A Delsarte–Yudin test of the roots of A₈ as a ground state of 1/(r² + 1) on S⁷

N = 72 classical particles lie on the unit sphere in ℝ⁸, and r is the chord between two. The energy E sums 1/(r² + 1) over all 2556 pairs, and E₀ is its minimum. The candidate is the roots of A₈, normalized.

Bounds are rounded outwards (lower ones down, upper ones up) after allowing for numerical error, which can move even a round value. Unlike other decimals, differences from a bound (also as percentages) use its printed value.

The Coxeter number is 9, so there are 8 × 9 roots. Each has its negative, 2 × 9 − 4 = 14 roots at 60°, as many at 120°, and the rest at 90°.

With t = x·y = 1 − r²/2, a pair has f(t) = 1/(3 − 2t). The zonal polynomials of S⁷ are P₁ = t, P₂ = (8t² − 1)/7, P₃ = (10t³ − 3t)/7, P₄ = (40t⁴ − 20t² + 1)/21, P₅ = (56t⁵ − 40t³ + 5t)/21, … Decimals are calculated from unrounded values, and then rounded.
t | partners n | f | P₂ | P₃ | P₄ | P₅
−1 | 1 | 1/5 | 1 | −1 | 1 | −1
−1/2 | 14 | 1/4 | 1/7 | 1/28 | −1/14 | 1/28
0 | 42 | 1/3 | −1/7 | 0 | 1/21 | 0
1/2 | 14 | 1/2 | 1/7 | −1/28 | −1/14 | −1/28
So E/N = ½ Σ n f = 247/20. The candidate's structure factors S_k = 1 + Σ n P_k are S₁ = 0, S₂ = 0, S₃ = 0, S₄ = 2, S₅ = 0, so it's a 3-design. Any configuration's S_k are sums of squares, and for h = Σ c_k P_k,
2E/N = 72c₀ − h(1) + Σ n (f − h) + Σ_(k≥1) c_k S_k.
A bound needs h ≤ f and c₁, c₂, … ≥ 0.

Interpolating f at its own −1, −1/2, −1/2, 0, 0, 1/2, 1/2 gives Newton coefficients 1/5, 1/10, 1/20, 1/30, 1/45, 1/45, 1/45, and h = 1703/4800 + (31/120) P₁ + (53/320) P₂ + (23/240) P₃ + (469/9600) P₄ + (1/48) P₅ + (11/1920) P₆. It proves E₀/N ≥ 12.2975, and misses the candidate by (c₄S₄ + c₆S₆)/2 ≈ 0.0525.

In an ideal 4-design, the 71 partners would have Σt = −1, Σt² = 8, Σt³ = −1, Σt⁴ = 17/10. Radau quadrature puts them at −1 and the roots of 10t² − 1, that is at −1, −0.3162, 0.3162, with weights 1, 35, 35. Let h touch f nearby. The divided differences of f at −1, −1/3, −1/3, 1/3, 1/3 are
order 0: 1/5, 3/11, 3/11, 3/7, 3/7
order 1: 6/55, 18/121, 18/77, 18/49
order 2: 36/605, 108/847, 108/539
order 3: 216/4235, 648/5929
order 4: 1296/29645
Newton's products expand as
t + 1 = 1 + P₁
(t + 1)(t + 1/3) = 11/24 + (4/3) P₁ + (7/8) P₂
(t + 1)(t + 1/3)² = 23/72 + (97/90) P₁ + (35/24) P₂ + (7/10) P₃
(t + 1)(t + 1/3)²(t − 1/3) = 61/2160 + (34/135) P₁ + (91/144) P₂ + (14/15) P₃ + (21/40) P₄
So h = 104911/296450 + (7542/29645) P₁ + (261/1694) P₂ + (324/4235) P₃ + (486/21175) P₄. The slack f − h = (1296/29645)(t + 1)(t + 1/3)²(t − 1/3)²/(3/2 − t) is nonnegative on [−1, 1). Hence E₀/N ≥ (72c₀ − h(1))/2 = (72 × 104911/296450 − 25549/29645)/2, and
12.3091 ≤ E₀/N ≤ 12.3500.

These bounds differ by 0.0409, which is 16% of the 0.249 saved over random positions. Of the slack, 3.6% comes from t = −1/2, 18.5% from t = 0, 21.7% from t = 1/2 and 56.2% from S₄. The candidate is not a ground state: numerical descent reaches a verified E/N ≤ 12.3107, which is below the candidate's E/N by 0.0393, or 96% of the gap. So 12.3091 ≤ E₀/N ≤ 12.3107.

Lower degrees give 11.72 (degree 1, contacts at −0.014), 12.09 (degree 2, contacts at −1, 0.1) and 12.295 (degree 3, contacts at −0.393, 0.282).